Anisotropic two-mode Rabi model with a Kerr term: bounds on ⟨a†²a²⟩

A doublet (σz = ±1, σ₊ = σ₋† = |↑⟩⟨↓|) couples to untruncated oscillators a and b. In units of a's quantum,
H = a†a + b†b + 1.5σz + 0.5a†²a² + 0.3(abσ₊ + a†b†σ₋) + 0.25(a†b†σ₊ + abσ₋).
Enclose ⟨a†²a²⟩ in the lowest of the states that H connects to |1,0,↑⟩ (one quantum in a, none in b).

Bounds are rounded outwards (lower ones down, upper ones up), and pivots are rounded down. Widths come from the printed numbers.

abσ₋ annihilates |1,0,↑⟩, and a†b†σ₋ and a†b†σ₊ alternately generate |1,0,↑⟩, |2,1,↓⟩, |3,2,↑⟩, |4,3,↓⟩, |5,4,↑⟩, …. In this chain d(n) = ⟨n|H|n⟩ and β(n) = ⟨n−1|H|n⟩², counting sites from 0.
|2j+1,2j,↑⟩: d(2j) = (2j+1) + 2j + 1.5 + 0.5(2j+1)(2j) = 2j² + 5j + 2.5, β(2j) = 0.0625(2j+1)(2j).
|2j+2,2j+1,↓⟩: d(2j+1) = (2j+2) + (2j+1) − 1.5 + 0.5(2j+2)(2j+1) = 2j² + 7j + 2.5, β(2j+1) = 0.09(2j+2)(2j+1).
Thus d = 2.5, 2.5, 9.5, 11.5, 20.5, 24.5, 35.5, 41.5, … and β = 0, 0.18, 0.375, 1.08, 1.25, 2.7, 2.625, 5.04, ….

The lowest state is a trial state for H + εa†²a², whose lowest level therefore obeys E(ε) ≤ E(0) + ε⟨a†²a²⟩. So E(0) is needed from above, and E(±ε) from below. The state ψ = (94, −100, 8, −1) has Σψ² = 18901 and Σdψ² = 22090 + 25000 + 608 + 11.5 = 47709.5, and the links subtract 2(9400√0.18 + 800√0.375 + 8√1.08) ≥ 8972.5, so ⟨H⟩ ≤ (47709.5 − 8972.5)/18901 ≤ 2.0495. Its own value of a†²a², (20000 + 384 + 12)/18901 ≈ 1.08, is no bound.

For ε = 0.05, d(2j) = 2.2j² + 5.1j + 2.5 and d(2j+1) = 2.2j² + 7.3j + 2.6. For any weight q > 0, a link can lower the energy by at most qψ(n)² + (β/q)ψ(n−1)², by a completed square. So H ≥ diag R, with R(n) = d(n) − q(n) − β(n+1)/q(n+1) and q(0) = 0. The weights q(2j) = 2(2j+1) and q(2j+1) = 2(2j+2) give, for n ≥ 1,
R(2j) = 2.2j² + 5.1j + 2.5 − 2(2j+1) − 0.045(2j+1) = 2.2j² + 1.01j + 0.455,
R(2j+1) = 2.2j² + 7.3j + 2.6 − 2(2j+2) − 0.03125(2j+2) = 2.2j² + 3.2375j − 1.4625.
Beyond site 3, R(n) ≥ R(4) = 11.275 ≥ x = 2.1001, so there the pivots of H − x, eliminated inwards by p(n) = d(n) − x − β(n+1)/p(n+1), are at least q(n). From q(4) = 10, rounding down:
p(3): 9.9999 − 1.25/10 → 9.8749
p(2): 7.6999 − 1.08/9.8749 → 7.5905
p(1): 0.4999 − 0.375/7.5905 → 0.4504
p(0): 0.3999 − 0.18/0.4504 → 0.0002
All are positive, so E(0.05) ≥ 2.1001.

For ε = −0.05, d(2j) = 1.8j² + 4.9j + 2.5 and d(2j+1) = 1.8j² + 6.7j + 2.4. The same q gives R(2j) = 1.8j² + 0.81j + 0.455 and R(2j+1) = 1.8j² + 2.6375j − 1.6625. Beyond site 3, R(n) ≥ R(4) = 9.275 ≥ x = 1.9923, and from q(4) = 10:
p(3): 8.9077 − 1.25/10 → 8.7827
p(2): 7.2077 − 1.08/8.7827 → 7.0847
p(1): 0.4077 − 0.375/7.0847 → 0.3547
p(0): 0.5077 − 0.18/0.3547 → 0.0002
So E(−0.05) ≥ 1.9923.

Hence ⟨a†²a²⟩ ≥ (2.1001 − 2.0495)/0.05 = 1.012 and ⟨a†²a²⟩ ≤ (2.0495 − 1.9923)/0.05 = 1.144. With more digits in the energies, and ⟨a†²a²⟩ ≈ 1.08 as the scale:
last site kept | ε | lower | upper | width/⟨a†²a²⟩
1 | ±0.1 | 0.63 | 1.52 | 0.82
1 | ±0.01 | −2.18 | 4.33 | 6.0
1 | ±0.001 | −31.4 | 33.5 | 60
3 | ±0.1 | 0.95 | 1.20 | 0.23
3 | ±0.01 | 1.066 | 1.092 | 0.024
3 | ±0.001 | 1.071 | 1.086 | 0.014
5 | ±0.1 | 0.95 | 1.20 | 0.23
5 | ±0.01 | 1.066 | 1.092 | 0.024
5 | ±0.001 | 1.0775 | 1.0801 | 0.0024

The curvature −E″(0) ≈ 2.4 adds about 2.4|ε| to the width at small ε, while errors in the energies are divided by |ε|. From the row with last site 5 and ε = ±0.001, 1.0775 ≤ ⟨a†²a²⟩ ≤ 1.0801.